Squares of spin sums for a Heisenberg magnet on a graph of five sites and seven bonds

Site i has spin sᵢ and spin vector Sᵢ (ħ = 1). Enclose the lowest eigenvalue E₀ of
  (a) H = 3S₁·S₂ + 2S₁·S₃ + 2S₂·S₃ + 2S₂·S₄ + 3S₂·S₅ + 3S₃·S₄ + 2S₃·S₅, with all spins 5/2
  (b) H = S₁·S₂ + S₁·S₃ + S₂·S₃ + S₂·S₄ + S₂·S₅ + S₃·S₄ + S₃·S₅, with all spins 5/2
  (c) H = S₁·S₂ + S₁·S₃ + S₂·S₃ + S₂·S₄ + S₂·S₅ + S₃·S₄ + S₃·S₅, with spin 2 on sites 1, 4 and 5; 5/2 on sites 2 and 3

Percentages come from the printed numbers, and those for product states are rounded up.

(a) Each Sᵢ² is a number, so any diagonal may be added to the matrix of couplings. The diagonal (5, 6, 5, 5, 5) makes it positive semidefinite:
  2H + 5S₁² + 6S₂² + 5S₃² + 5S₄² + 5S₅² = (1/5)(5S₁ + 3S₂ + 2S₃)² + (1/5)(2S₂ + 3S₃ + 5S₄)² + (1/5)(3S₂ + 2S₃ + 5S₅)² + (8/5)(S₂ − S₃)².
So E₀ ≥ −[5·(35/4) + 6·(35/4) + 5·(35/4) + 5·(35/4) + 5·(35/4)]/2 = −455/4 = −113.75. Not every square can vanish:
  (S₂ − S₃)² ≥ 5. With A = S₂ and B = S₃ it equals −(A + B)² + 2A² + 2B², which is least when A + B, A and B have the spins 5, 5/2 and 5/2.
This adds [(8/5)·5]/2, and E₀ ≥ −439/4 = −109.75.

For an upper bound, take coherent spins in a plane, with sites 1 to 5 at 0°, 180°, 180°, 0°, 0°. Each bond gives its coupling times sᵢsⱼ times a cosine. Leaving out any zeros, ⟨H⟩ = (75/4)·(−1) + (25/2)·(−1) + 25/2 + (25/2)·(−1) + (75/4)·(−1) + (75/4)·(−1) + (25/2)·(−1) = −325/4 = −81.25. For classical vectors of lengths sᵢ the same identity gives H ≥ −325/4, so this is a classical ground state.

To do better, take the state with
  S₁ + S₄ + S₅ (spin 15/2) and S₂ + S₃ (spin 5) coupled to spin 5/2 up, with scalar product −85/2 and ⟨S₁ᶻ⟩ = ⟨S₄ᶻ⟩ = ⟨S₅ᶻ⟩ = 85/42, ⟨S₂ᶻ⟩ = ⟨S₃ᶻ⟩ = −25/14
In a group of sites at its largest spin p, Sᵢ acts as sᵢ/p times the group's spin, and an inner bond gives sᵢsⱼ. The moments follow from a rule: if spins p and q are coupled to total spin S with Sᶻ = S, the first has the mean z component [S(S+1) + p(p+1) − q(q+1)]/(2S + 2). This gives ⟨H⟩ = 3·(−85/12) + 2·(−85/12) + 2·(25/4) + 2·(−85/12) + 3·(−85/12) + 3·(−85/12) + 2·(−85/12) = −375/4 = −93.75.

Hence −109.75 ≤ E₀ ≤ −93.75, a gap of 17% of the trial energy's depth below the spectrum's mean (at 0). Numerically (uncertified) E₀ ≈ −94.2065, so the lower bound has 97% of the slack.

(b) The diagonal (2, 2, 2, 2, 2) makes the couplings positive semidefinite:
  2H + 2S₁² + 2S₂² + 2S₃² + 2S₄² + 2S₅² = (1/2)(2S₁ + S₂ + S₃)² + (1/2)(S₂ + S₃ + 2S₄)² + (S₂ + S₅)² + (S₃ + S₅)².
So E₀ ≥ −[2·(35/4) + 2·(35/4) + 2·(35/4) + 2·(35/4) + 2·(35/4)]/2 = −175/4 = −43.75. Also
  (2S₁ + S₂ + S₃)² ≥ 5. With A = S₁ and B = S₂ + S₃ it equals 2(A + B)² + 2A² − B², which is least when the spins are 3/2, 5/2 and 4.
  (S₂ + S₃ + 2S₄)² ≥ 5. With A = S₂ + S₃ and B = S₄ it equals 2(A + B)² − A² + 2B², which is least when the spins are 3/2, 4 and 5/2.
This adds [(1/2)·5 + (1/2)·5]/2, and E₀ ≥ −165/4 = −41.25.

For an upper bound, take coherent spins in a plane, with sites 1 to 5 at 0°, 180°, 180°, 0°, 0°. Then ⟨H⟩ = (25/4)·(−1) + (25/4)·(−1) + 25/4 + (25/4)·(−1) + (25/4)·(−1) + (25/4)·(−1) + (25/4)·(−1) = −125/4 = −31.25. For classical vectors the same identity gives H ≥ −125/4, so this is a classical ground state.

To do better, take the state with
  S₁ + S₄ + S₅ (spin 15/2) and S₂ + S₃ (spin 5) coupled to spin 5/2 up, with scalar product −85/2 and ⟨S₁ᶻ⟩ = ⟨S₄ᶻ⟩ = ⟨S₅ᶻ⟩ = 85/42, ⟨S₂ᶻ⟩ = ⟨S₃ᶻ⟩ = −25/14
This gives ⟨H⟩ = −85/12 − 85/12 + 25/4 − 85/12 − 85/12 − 85/12 − 85/12 = −145/4 = −36.25.

Hence −41.25 ≤ E₀ ≤ −36.25, a gap of 14% of the trial energy's depth below the spectrum's mean (at 0). Numerically E₀ ≈ −36.2500, so the lower bound has all of the slack.

(c) The diagonal (2, 2, 2, 2, 2) makes the couplings positive semidefinite:
  2H + 2S₁² + 2S₂² + 2S₃² + 2S₄² + 2S₅² = (1/2)(2S₁ + S₂ + S₃)² + (1/2)(S₂ + S₃ + 2S₄)² + (S₂ + S₅)² + (S₃ + S₅)².
So E₀ ≥ −[2·6 + 2·(35/4) + 2·(35/4) + 2·6 + 2·6]/2 = −71/2 = −35.5. Also
  (2S₁ + S₂ + S₃)² ≥ 4. With A = S₁ and B = S₂ + S₃ it equals 2(A + B)² + 2A² − B², which is least when the spins are 1, 2 and 3.
  (S₂ + S₃ + 2S₄)² ≥ 4. With A = S₂ + S₃ and B = S₄ it equals 2(A + B)² − A² + 2B², which is least when the spins are 1, 3 and 2.
  (S₂ + S₅)² ≥ 3/4, as its spin is at least 1/2.
  (S₃ + S₅)² ≥ 3/4, as its spin is at least 1/2.
This adds [(1/2)·4 + (1/2)·4 + 3/4 + 3/4]/2, and E₀ ≥ −131/4 = −32.75.

For an upper bound, take coherent spins in a plane, with sites 1 to 5 at 0°, 180°, 180°, 0°, 0°. Then ⟨H⟩ = 5·(−1) + 5·(−1) + 25/4 + 5·(−1) + 5·(−1) + 5·(−1) + 5·(−1) = −95/4 = −23.75. For classical vectors the same identity gives H ≥ −49/2, so no product state is more than 3.2% deeper.

To do better, take the state with
  S₁ + S₄ + S₅ (spin 6) and S₂ + S₃ (spin 5) coupled to spin 1 up, with scalar product −35 and ⟨S₁ᶻ⟩ = ⟨S₄ᶻ⟩ = ⟨S₅ᶻ⟩ = 7/6, ⟨S₂ᶻ⟩ = ⟨S₃ᶻ⟩ = −5/4
This gives ⟨H⟩ = −35/6 − 35/6 + 25/4 − 35/6 − 35/6 − 35/6 − 35/6 = −115/4 = −28.75.

Hence −32.75 ≤ E₀ ≤ −28.75, a gap of 14% of the trial energy's depth below the spectrum's mean (at 0). Numerically E₀ ≈ −28.7500, so the lower bound has all of the slack.